One proton and seven neutrons in the 0g9/2 shell with a delta force: bounds on the lowest I = 2, T = 3 level

One proton and seven neutrons occupy one j = 9/2 orbit, a finite basis of 20 states, as in the simplest model of ⁸⁸Nb on a ⁸⁰Zr core. In MeV,
H = −2 n₀ − 1.03 n₁ − 0.48 n₂ − 0.45 n₃ − 0.25 n₄ − 0.36 n₅ − 0.15 n₆ − 0.4 n₇ − 0.08 n₈ − 0.73 n₉,
where n_J counts the pairs of angular momentum J = 0, …, 9 (isospin 1 for even J, 0 for odd). The pair energies are those of an attractive contact force, scaled and rounded. Bound E, the lowest of the five levels with total spin I = 2 and isospin T = 3.

Bounds are rounded outwards (lower ones down, upper ones up), and the certificate's collected terms down. Gaps and percentages come from the printed numbers.

⟨H⟩ depends only on the mean n_J ≥ 0, so minimizing it under any conditions that every state obeys bounds E from below. There are 8·7/2 = 28 pairs, so E ≥ 28·(−2) = −56. Written as a sum over pairs, T² fixes Y = n₀ + n₂ + n₄ + n₆ + n₈ at T(T + 1)/2 + 3·8·6/8 = 24. Likewise I² fixes X = 2 n₁ + 6 n₂ + 12 n₃ + 20 n₄ + 30 n₅ + 42 n₆ + 56 n₇ + 72 n₈ + 90 n₉ at I(I + 1) + 8·6·j(j + 1) = 6 + 1188 = 1194. These sum rules give −28.68, at n₀ = 149/12, n₈ = 139/12 and n₉ = 4.

The square of the rank-k multipole operator (k = 2, …, 9) can't be negative. Recoupled into pairs, it is G_k = 8 + 2 Σ R_k(J) n_J ≥ 0, with R_k(J) = −10(−1)^J{9/2 9/2 J; 9/2 9/2 k} (a 6j symbol). The isovector one (k ≥ 1) is G′_k = 24 + 2 (Σ_(J even) − 3 Σ_(J odd)) R_k(J) n_J ≥ 0. The SO(5) quasi-spin Casimir gives n₀ = [(8 − v)(18 − v)/4 + t(t + 1) − 12]/10 at seniority v and reduced isospin t. State counting allows (v, t) = (2, 1), (4, 2) and (4, 1), with n₀ = 7/5, 4/5 and 2/5, so 2/5 ≤ n₀ ≤ 7/5.

Of these 19 inequalities the minimum violates ten. Each step imposes the violated one that raises the bound most. Only the closest runners-up are named, and bounds come from the unrounded minima.
1. Imposing n₀ ≤ 7/5 gives E ≥ −12.34, at n₀ = 7/5, n₂ = 661/55, n₈ = 582/55 and n₉ = 4. In its place, G₅ (which was −22) would give −16.46, G₃ (which was −26) would give −18.08 and G₉ (which was −17) would give −20.03.
2. G₃ = 8 − (6006 n₀ + 4550 n₁ + 2093 n₂ − 555 n₃ − 2429 n₄ − 2709 n₅ − 1120 n₆ + 1568 n₇ + 2940 n₈ − 1764 n₉)/3003 is −11.2 there. Imposing G₃ ≥ 0 gives E ≥ −11.32, at n₀ = 7/5, n₂ ≈ 7.86, n₆ ≈ 9.14, n₈ ≈ 5.60 and n₉ = 4. In its place, G₉ (which was −7.9) would give −11.74, G₆ (which was −2.6) would give −12.10 and G′₃ (which was −4.6) would give −12.16.
3. G₉ = 8 − (92378 n₀ − 75582 n₁ + 50388 n₂ − 27132 n₃ + 11628 n₄ − 3876 n₅ + 969 n₆ − 171 n₇ + 19 n₈ − n₉)/46189 is −3.57 there. Imposing G₉ ≥ 0 gives E ≥ −10.91, at n₀ = 7/5, n₁ ≈ 0.881, n₂ ≈ 5.88, n₆ ≈ 10.93, n₈ ≈ 5.80 and n₉ ≈ 3.12. In its place, G′₁ (which was −9.9) would give −11.00.
4. G₆ = 8 + (858 n₀ + 130 n₁ − 416 n₂ − 160 n₃ + 328 n₄ + 104 n₅ − 365 n₆ + 247 n₇ − 75 n₈ + 9 n₉)/429 is −4.88 there. Imposing G₆ ≥ 0 gives E ≥ −10.91, at n₀ = 7/5, n₁ ≈ 0.881, n₂ ≈ 5.37, n₄ ≈ 2.48, n₆ ≈ 7.76, n₈ ≈ 7.00 and n₉ ≈ 3.12.
Now all 19 hold. For a certificate, subtract the conditions with rounded multipliers, collect terms, and give all 28 pairs the lowest coefficient:
H ≥ H − 1.332 (7/5 − n₀) − 0.04767 G₃ − 0.1133 G₉ − 0.001065 G₆ − 0.8038 (Y − 24) − 0.00438 (X − 1194)
≥ 21.3598 − 1.1520 n₀ − 1.1523 n₁ − 1.1523 n₂ − 0.5776 n₃ − 1.1523 n₄ − 0.5442 n₅ − 1.1523 n₆ − 0.6215 n₇ − 1.1523 n₈ − 1.1523 n₉
≥ 21.3598 − 28·1.1523 ≥ −10.91.
Leaving out one group at a time, the linear program falls to −12.07 without seniority, to −12.02 without the odd-rank G_k and by just 0.005 (before rounding) without the even-rank G_k, and can spare the G′_k.

Trial states in this sector bound E from above. One of greatest G₂, with n_J ≈ 0.90, 0.23, 3.19, 0.62, 5.44, 0.93, 5.84, 1.06, 8.63, 1.16, gives E ≤ −8.38. The best I = 2, T = 3 vector in 82 determinants (40 ms), with n_J ≈ 1.38, 0.05, 3.14, 0.43, 4.59, 1.09, 6.32, 1.64, 8.57, 0.79, gives E ≤ −8.92. The best vector's excess of 1.99 MeV over −10.91 comes from the certificate's terms (multiplier times value in the unrounded state), led by 0.5308·1.64 for n₇ (44%), 0.6081·1.09 for n₅ (33%), 0.5747·0.429 for n₃ (12%), 0.1133·0.948 for G₉ (5%) and 0.04767·1.33 for G₃ (3%).

For O of the form a†a†a† (T1) or a†a†a (T2), the three-body terms of O†O + OO† ≥ 0 cancel, which leaves 49 matrix conditions on the n_J, of size ≤ 10. Step 4 violates 13, above all T2 at rank 15/2 and isospin 1/2. That one implies 19 n₀ + 13 n₁ − 58 n₂ + 14 n₃ + 77 n₄ + 33 n₅ − 15 n₆ + 24 n₇ − 4 n₈ + 24 n₉ ≥ 0, where step 4 has −152, and this cut alone gives −10.90. With all 49, a minimum (uncertified) has n_J ≈ 1.40, 0.98, 3.73, 0.27, 4.84, 0.23, 5.63, 0.15, 8.40, 2.37.
conditions | E ≥ | gap | time
sum rules | −28.68 | 1392% | <1 ms
linear program | −10.91 | 140% | 2 ms
+ T1 | −10.91 | 140% | 20 ms
+ T2 | −10.32 | 99% | 50 ms
Gaps to the upper bound are shares of the 1.42 MeV of binding below −7.50, the mean energy of all T = 3 states. So −10.32 ≤ E ≤ −8.92 MeV, with the lower bound from the T2 row, whose own certificate isn't printed.

Nearby spins have these numbers of levels, two lower bounds and upper bound.
I | levels | linear program | + T1, T2 | E ≤
0 | 1 | −10.13 | −9.48 | −7.98
1 | 4 | −10.66 | −10.07 | −8.52
2 | 5 | −10.91 | −10.32 | −8.92
3 | 8 | −10.62 | −10.02 | −8.85
4 | 8 | −10.85 | −10.25 | −9.07
5 | 9 | −10.54 | −9.93 | −8.89
6 | 9 | −10.75 | −10.12 | −9.14
7 | 9 | −10.42 | −9.79 | −8.86
A further trial vector, of unrestricted spin, puts the lowest T = 3 level at or below −9.21. Run on all 16 possible spins, listed or not, the linear program leaves I = 0, 1, 2, 3, 4, 5, 6, 7, 8, 9, 10 or 12 for it, the least bound among the rest being −8.98 at I = 11. Adding T1 and T2 leaves I ≤ 9, the least bound among the rest being −8.98 at I = 11, where only the linear program was run.